Quantum bond vibrations in the dication of cyclobutadiene, C₄H₄²⁺

In a Su–Schrieffer–Heeger model without Coulomb terms, 2 π electrons in all, each of spin ½, move on 4 carbon atoms, bonded along 1–2–3–4–1. The one-electron matrix h has −t on each of the 4 bonds, and each t is the coordinate of its own untruncated oscillator, with the potential (t − 1)²/κ and the quantum ω. In units of an unstrained bond's hopping, κ = 0.8 and ω = 0.1. Enclose the ground energy E, counted from the free oscillators' zero-point energy.

Bounds, which may include a small safety margin, are rounded outwards (lower ones down, upper ones up), and both terms of a bond's energy are rounded so as to lower it. The tables' gaps come from the printed numbers.

At t = 1, det(x + h) = x²(x − 2)(x + 2). The occupied Hückel levels are −2.000, which give −4.000. A Lewis structure that doubles 1–4, at t = 1.8, gives E ≤ −1·2.8 = −2.8.

At any geometry the electrons' energy is at least −tr|X| − 2μ, with X = h − μ, and tr|X| ≤ tr(A + XA⁻¹X)/2 for every matrix A > 0. That is quadratic in the t's, so H lies above a set of softened harmonic oscillators. For μ = 0 and a diagonal A, each atom adds −A/2. A bond gains −ct², with c the mean of 1/A on its two atoms, and its ground energy is −c/(1 − κc) + (ω/2)(√(1 − κc) − 1).
A = 2.2, as in McClelland's bound, gives E ≥ −4·1.1 − 4(0.7143 + 0.0102) = −7.298.

From above, relaxing the bonds to t = 1 + κp, with p the bond order, moves the levels to −2.80, at an elastic cost of 0.800. From the unrounded levels, that determinant gives E ≤ −4.799, and mixing in states with one phonon and one electron–hole pair gives E ≤ −4.813 (10 ms). The unrounded levels' HOMO–LUMO gap goes from 2.000 to 2.800. The tables give upper minus lower bound relative to the upper bound's gain over Hückel, here 0.813. The choice A = |X|, with μ at the Fermi level, makes the inequality exact at one geometry. At the relaxed one its diagonal is 2.10, 2.10, 2.10, 2.10. The first row is worked above, and each later bound is a separate certificate with a full matrix A.
A | E ≥ | gap
a number | −7.298 | 306%
|X| with every t ≈ 1.40 | −4.856 | 5.3%
|X| at the relaxed geometry | −4.856 | 5.3%
optimized (70 ms) | −4.853 | 4.9%

At the relaxed geometry the comparison potential touches the true one and is convex, so for classical nuclei that geometry is the global minimum (to 10⁻⁶ in energy). The optimized A leaves frequencies of 0.72, 0.74, 0.74, 0.75 times ω. Against the determinant it loses 0.054, 0.59% of that in the potential's minimum and 99.41% in zero-point energy, while the phonon admixture gains 0.014. Uncertified:
bonds | Hückel p | relaxed t | mean t in the lower bound
1–2, 1–4, 2–3, 3–4 | 0.50 | 1.40 | 1.40

one change | range of relaxed t | E ≥, relaxed A | E ≥, optimized A | E ≤ | gap
ω = 0.03 | as above | −4.817 | −4.816 | −4.804 | 1.5%
ω = 0.3 | as above | −4.967 | −4.957 | −4.838 | 14%
ω = 0.5 | as above | −5.078 | −5.059 | −4.859 | 23%
ω = 1 | as above | −5.356 | −5.304 | −4.902 | 45%
κ = 0.1 | 1.05 | −4.1082 | −4.1079 | −4.1022 | 5.6%
κ = 0.2 | 1.10 | −4.216 | −4.216 | −4.204 | 5.9%
κ = 0.3 | 1.15 | −4.324 | −4.323 | −4.306 | 5.6%
κ = 1.2 | 1.60 | −5.279 | −5.274 | −5.218 | 4.6%
κ = 1.5 | 1.75 | −5.595 | −5.589 | −5.520 | 4.5%